Slicing a valley into transverse oscillators

(a) A particle in two dimensions has H = −∇² + V with V = x⁴ − 2x + (y − x/4)² (ħ²/2m = 1). E₀ is its lowest energy. Bound E₀ from below by solving for y at fixed x, and from above by a trial state.
(b) As in (a), with V = x⁴ − 2x + 64(y − x/4)².

Bounds are rounded outwards (lower ones down, upper ones up). Gaps and percentages come from the rounded numbers as printed.

(a) At fixed x the y oscillator has energy at least 1. So E₀ is at least the lowest level of a particle on the line, for which now V = x⁴ − 2x + 1. For real W(x), integrating ‖ψ′ + Wψ‖² by parts gives H = A†A + U, with A = d/dx + W and U = V + W′ − W². As A†A ≥ 0, E₀ ≥ inf U, and a number lies under U if the difference can be written with no negative term.

With W = ax², U = (1 − a²)x⁴ + (2a − 2)x + 1, and inf U is largest near a = 1.00. For W = x²,
  W′ = 2x and W² = x⁴
  U = 1
so E₀ ≥ 1.

With W = kx² + bx + a, U = (1 − k²)x⁴ − 2bkx³ − (2ak + b²)x² + (−2ab + 2k − 2)x − a² + b + 1, and inf U is largest near a = −0.634, b = 0.832 and k = 0.593. For W = 2x²/3 + 3x/4 − 7/12,
  W′ = 4x/3 + 3/4 and W² = 4x⁴/9 + x³ − 31x²/144 − 7x/8 + 49/144
  U = 5x⁴/9 − x³ + 31x²/144 + 5x/24 + 203/144
  U − 11/8 = 5x⁴/9 − x³ + 31x²/144 + 5x/24 + 5/144 = (x + 1/5)²[(5/9)(x − 11/10)² + 91/22800] + (49/8550)(x − 81/70)² ≥ 0
so E₀ ≥ 11/8 = 1.375.

Upper bound, in the plane. Under ψ², let x and y − κx/4 be independent Gaussians with variances α and β, and means x₀ and 0. The Gaussian has ⟨H⟩ = 1/(4α) + 1/(4β) + κ²/(64β) + x₀⁴ + 6x₀²α + 3α² − 2x₀ + β + (1 − κ)²(x₀²/16 + α/16), and α = 3/10, β = 1/2, κ = 1/2 and x₀ = 2/5 give E₀ ≤ 5/6 + 1/2 + 1/128 − 541/2500 + 1/2 + 23/3200 = 24479/15000 < 1.632.

So 1.375 ≤ E₀ ≤ 1.632, a gap of 9.3% of the zero-point energy (2.76). Numerically (uncertified) E₀ ≈ 1.5740. On the same scale the lower bounds 1.000 and 1.375 miss it by 21% and 7.2%, and the upper by 2.1%. The problem on the line has its level near 1.5621, so slicing causes 6.0% of the best lower bound's miss.

(b) At fixed x the y oscillator has energy at least 8. So E₀ is at least the lowest level of a particle on the line, for which now V = x⁴ − 2x + 8.

With W = ax², U = (1 − a²)x⁴ + (2a − 2)x + 8, and inf U is largest near a = 1.00. For W = x²,
  W′ = 2x and W² = x⁴
  U = 8
so E₀ ≥ 8.

With W = kx² + bx + a, U = (1 − k²)x⁴ − 2bkx³ − (2ak + b²)x² + (−2ab + 2k − 2)x − a² + b + 8, and inf U is largest near a = −0.634, b = 0.832 and k = 0.593. For W = 3x²/5 + 4x/5 − 3/5,
  W′ = 6x/5 + 4/5 and W² = 9x⁴/25 + 24x³/25 − 2x²/25 − 24x/25 + 9/25
  U = 16x⁴/25 − 24x³/25 + 2x²/25 + 4x/25 + 211/25
  U − 209/25 = (x − 1)²[(16/25)(x + 1/4)² + 1/25] ≥ 0
so E₀ ≥ 209/25 = 8.36.

Upper bound, in the plane. The Gaussian has ⟨H⟩ = 1/(4α) + 1/(4β) + κ²/(64β) + x₀⁴ + 6x₀²α + 3α² − 2x₀ + 64β + (1 − κ)²(4x₀² + 4α), and α = 7/24, β = 1/15, κ = 11/12 and x₀ = 5/12 give E₀ ≤ 6/7 + 15/4 + 605/3072 − 5063/20736 + 64/15 + 67/5184 < 8.84.

So 8.36 ≤ E₀ ≤ 8.84, a gap of 4.8% of the zero-point energy (9.96). Numerically (uncertified) E₀ ≈ 8.767. On the same scale the lower bounds 8.00 and 8.36 miss it by 7.7% and 4.1%, and the upper by 0.73%. The problem on the line has its level near 8.562, so slicing causes 50% of the best lower bound's miss.